Dicke model of 50 qubits with a direct dipole coupling

N = 50 qubits with Pauli matrices X, Y, Z couple to an untruncated mode through q = a + a† and y = ΣXᵢ/√N. In units of a's quantum,
H = a†a + 0.5ΣZᵢ + 0.2qy − 0.25y².
Enclose the ground energy E over all spin sectors, and ⟨q²⟩.

Bounds are rounded outwards (lower ones down, upper ones up), and product states' energies are rounded up. Gaps come from the printed numbers.

With |A|² = A†A, a†a = |a − a†|²/4 + q²/4 − 1/2, so the commuting coordinates x = (q, y) have the potential xᵀKx/4, with K = [1, 0.4; 0.4, −1]. The qubits' splitting is Δ = 1. If their total spin were an oscillator (Holstein–Primakoff), the squared frequencies would be the eigenvalues of diag(1, 1)(K + diag(0, 1)), so z² − z − 0.16 = 0 and z ≈ −0.140, 1.14. A negative root means that ⟨X⟩ = 0 is unstable at large N, so there is no estimate. A product state with ⟨X⟩ = 0.48, and each mode in its best Gaussian state, gives E ≤ −25.464. Ritz's method on 3321 permutation-symmetric states about ⟨X⟩ = 0 gives E ≤ −25.595, a gain of C ≈ 0.131.

From below, subtract |A|²/4 for one operator A on each mode and each qubit, as if the ground state were a Gaussian in x.
For a: A = (a − a†) + 0.95q + 0.36y. Its commutator leaves (0.95 − 1)/2 = −0.025.
For a qubit: A = −icY + 1.08(X − y/√50) + (0.3q + 0.18y)/√50. Its own X has the weight 1.08 + (0.18 − 1.08)/50 = 1.062, so c = 1/1.062 ≈ 0.94162 makes the commutator supply 0.5Z. In the sum over the group, Σ(X − y/√N)² = N − y² and its cross terms cancel, so the group costs 50(c² + 1.08²)/4 ≤ 25.664.
Let W's rows be the linear forms in x that end each A. What is left of K is
K + diag(0, 1.08²) − WᵀW = [0.0075, 0.004; 0.004, 0.0044].
That is positive semidefinite, with the nonzero pivots 0.0075, 0.0023, so E ≥ −0.025 − 25.664 = −25.689.

With more digits, and with parts of W left out:
restriction | lower bound | gap/C | time
no x in the mode's A (adiabatic) | −26.053 | 3.5 | 9 ms
W diagonal | −26.100 | 3.9 | 9 ms
no q in the qubits' A | −25.705 | 0.84 | 10 ms
no y in the mode's A | −25.937 | 2.6 | 10 ms
no restriction | −25.679 | 0.64 | 10 ms

Re-optimized squares give H + 0.05q² ≥ −25.563 and H − 0.05q² ≥ −25.855. Subtracting E ≤ −25.595 and dividing shows 0.64 ≤ ⟨q²⟩ ≤ 5.2 in the ground state, where a's vacuum has 1.

With one thing changed, and C taken afresh in each row:
change | product state's ⟨X⟩ | its energy | oscillator estimate | E | gap/C
mode–qubit couplings × 0.25 | 0 | −25.250 | unstable | [−25.419, −25.408] | 0.070
× 0.5 | 0.197 | −25.254 | unstable | [−25.449, −25.432] | 0.096
× 0.75 | 0.356 | −25.307 | unstable | [−25.519, −25.482] | 0.21
× 1.5 | 0.666 | −26.328 | unstable | [−26.528, −26.384] | 2.6
× 2 | 0.787 | −28.216 | unstable | [−28.396, −28.253] | 3.9
each N × 4 | 0.5 | −101.290 | unstable | [−101.510, −101.373] | 1.7
each N × 20 | 0.506 | −505.703 | unstable | [−505.924, −505.782] | 1.8